Bazley's projection for a perturbed oscillator in three dimensions

(a) A particle in three dimensions has H = −∇² + V with V = V₀ + P, V₀ = r²/4 and P = 12/(r² + 4) (ħ²/2m = 1). E₀ is its lowest energy. Bound E₀ from below using only matrix elements of 1/P.
(b) E₀ is its lowest energy with angular momentum ℓ = 1. The rest is as in (a).

Bounds are rounded outwards (lower ones down, upper ones up). Gaps and percentages come from the rounded numbers as printed.

(a) The ground state has no node, so work among radial states. Here ∇²ψ = ψ″ + 2ψ′/r, with weight r².

With V₀ alone the levels are eₙ = (1/2)(4n + 3), so E₀ ≥ 3/2. As P > 0, Cauchy–Schwarz gives P ≥ Σ|φᵢ⟩(M⁻¹)ᵢⱼ⟨φⱼ| over the first few eigenfunctions, with Mᵢⱼ = (φᵢ, φⱼ/P). This leaves all other levels unmoved. Here 1/P = r²/12 + 1/3. In units of ‖φ₀‖², integrals are averages over e^(−r²/2), with ⟨rⁿ⁺²⟩/⟨rⁿ⟩ = n + 3.

Start with φ₀ = e^(−r²/4):
  M₀₀ = ⟨1/3 + r²/12⟩ = 1/3 + 1/4 = 7/12
The lowest level moves to 3/2 + 12/7 = 45/14, which is under e₁ = 7/2 and so bounds E₀.

Add φ₁ = (1 − r²/3)e^(−r²/4), of energy 7/2 and squared norm 2/3:
  M₀₁ = ⟨1/3 − r²/36 − r⁴/36⟩ = 1/3 − 1/12 − 5/12 = −1/6
  M₁₁ = ⟨1/3 − 5r²/36 − r⁴/54 + r⁶/108⟩ = 1/3 − 5/12 − 5/18 + 35/36 = 11/18
On this span the operator is diag(e) + M⁻¹diag(‖φ‖²) = [[477/142, 24/71], [36/71, 665/142]]. Its characteristic equation 284E² − 2284E + 4419 = 0 has no root below 3.24035, which is under e₂ = 11/2 and so bounds E₀.

Add φ₂ = (1 − 2r²/3 + r⁴/15)e^(−r²/4), of energy 11/2 and squared norm 8/15:
  M₀₂ = ⟨1/3 − 5r²/36 − r⁴/30 + r⁶/180⟩ = 1/3 − 5/12 − 1/2 + 7/12 = 0
  M₁₂ = ⟨1/3 − r²/4 + 7r⁴/540 + r⁶/60 − r⁸/540⟩ = 1/3 − 3/4 + 7/36 + 7/4 − 7/4 = −2/9
  M₂₂ = ⟨1/3 − 13r²/36 + 11r⁴/135 + r⁶/54 − 4r⁸/675 + r¹⁰/2700⟩ = 1/3 − 13/12 + 11/9 + 35/18 − 28/5 + 77/20 = 2/3
On this span the operator is diag(e) + M⁻¹diag(‖φ‖²) = [[1251/370, 72/185, 96/925], [108/185, 1799/370, 336/925], [36/185, 84/185, 11879/1850]]. Its characteristic equation 7400E³ − 108516E² + 510286E − 765891 = 0 has no root below 3.24078, which is under e₃ = 15/2 and so bounds E₀.

Upper bound. Take ψ = (4 + r²)φ with φ = e^(−4r²/15), where the prefactor cancels the denominator of P. Averaging over the normalized φ², ⟨rⁿ⁺²⟩/⟨rⁿ⟩ = 15(n + 3)/16, so ⟨r²⟩ = 45/16, ⟨r⁴⟩ = 3375/256 and ⟨r⁶⟩ = 354375/4096. Then
  norm = ⟨r⁴ + 8r² + 16⟩ = 3375/256 + 45/2 + 16 = 13231/256
  kinetic = ⟨64r⁶/225 + 32r⁴/225 + 4r²/225⟩ = 1575/64 + 15/8 + 1/20 = 8491/320
  potential = ⟨r⁶/4 + 2r⁴ + 16r² + 48⟩ = 354375/16384 + 3375/128 + 45 + 48 = 2310087/16384
and E₀ ≤ (8491/320 + 2310087/16384)/(13231/256) < 3.24148.

So 3.24078 ≤ E₀ ≤ 3.24148, a gap of 0.040% of the shift that P causes (1.74). Numerically (uncertified) E₀ ≈ 3.240840. On the same scale the lower bounds 1.50000, 3.21428, 3.24035 and 3.24078 miss it by 100%, 1.5%, 0.028% and 0.0034%, and the upper by 0.037%.

(b) Writing ψ = rYf(r), with Y a spherical harmonic, makes f a radial function in 5 dimensions, with ∇²f = f″ + 4f′/r and weight r⁴.

With V₀ alone the levels are eₙ = (1/2)(4n + 5), so E₀ ≥ 5/2. Here 1/P = r²/12 + 1/3. In units of ‖φ₀‖², integrals are averages over e^(−r²/2), with ⟨rⁿ⁺²⟩/⟨rⁿ⟩ = n + 5.

Start with φ₀ = e^(−r²/4):
  M₀₀ = ⟨1/3 + r²/12⟩ = 1/3 + 5/12 = 3/4
The lowest level moves to 5/2 + 4/3 = 23/6, which is under e₁ = 9/2 and so bounds E₀.

Add φ₁ = (1 − r²/5)e^(−r²/4), of energy 9/2 and squared norm 2/5:
  M₀₁ = ⟨1/3 + r²/60 − r⁴/60⟩ = 1/3 + 1/12 − 7/12 = −1/6
  M₁₁ = ⟨1/3 − r²/20 − r⁴/50 + r⁶/300⟩ = 1/3 − 1/4 − 7/10 + 21/20 = 13/30
On this span the operator is diag(e) + M⁻¹diag(‖φ‖²) = [[847/214, 24/107], [60/107, 1179/214]]. Its characteristic equation 428E² − 4052E + 9279 = 0 has no root below 3.8807, which is under e₂ = 13/2 and so bounds E₀.

Add φ₂ = (1 − 2r²/5 + r⁴/35)e^(−r²/4), of energy 13/2 and squared norm 8/35:
  M₀₂ = ⟨1/3 − r²/20 − r⁴/42 + r⁶/420⟩ = 1/3 − 1/4 − 5/6 + 3/4 = 0
  M₁₂ = ⟨1/3 − 7r²/60 − 29r⁴/2100 + r⁶/140 − r⁸/2100⟩ = 1/3 − 7/12 − 29/60 + 9/4 − 33/20 = −2/15
  M₂₂ = ⟨1/3 − 11r²/60 + r⁴/175 + 11r⁶/1050 − 2r⁸/1225 + r¹⁰/14700⟩ = 1/3 − 11/12 + 1/5 + 33/10 − 198/35 + 429/140 = 34/105
On this span the operator is diag(e) + M⁻¹diag(‖φ‖²) = [[12467/3134, 408/1567, 96/1567], [1020/1567, 17775/3134, 432/1567], [420/1567, 756/1567, 22939/3134]]. Its characteristic equation 12536E³ − 212724E² + 1164250E − 2047311 = 0 has no root below 3.88266, which is under e₃ = 17/2 and so bounds E₀.

Upper bound. Take f = (4 + r²)φ with φ = e^(−9r²/32), where the prefactor cancels the denominator of P. Averaging over the normalized φ², ⟨rⁿ⁺²⟩/⟨rⁿ⟩ = 8(n + 5)/9, so ⟨r²⟩ = 40/9, ⟨r⁴⟩ = 2240/81 and ⟨r⁶⟩ = 17920/81. Then
  norm = ⟨r⁴ + 8r² + 16⟩ = 2240/81 + 320/9 + 16 = 6416/81
  kinetic = ⟨81r⁶/256 + 9r⁴/32 + r²/16⟩ = 70 + 70/9 + 5/18 = 1405/18
  potential = ⟨r⁶/4 + 2r⁴ + 16r² + 48⟩ = 4480/81 + 4480/81 + 640/9 + 48 = 18608/81
and E₀ ≤ (1405/18 + 18608/81)/(6416/81) = 49861/12832 < 3.88568.

So 3.88266 ≤ E₀ ≤ 3.88568, a gap of 0.22% of the shift that P causes (1.38). Numerically (uncertified) E₀ ≈ 3.882967. On the same scale the lower bounds 2.50000, 3.83333, 3.88070 and 3.88266 miss it by 100%, 3.6%, 0.16% and 0.022%, and the upper by 0.20%.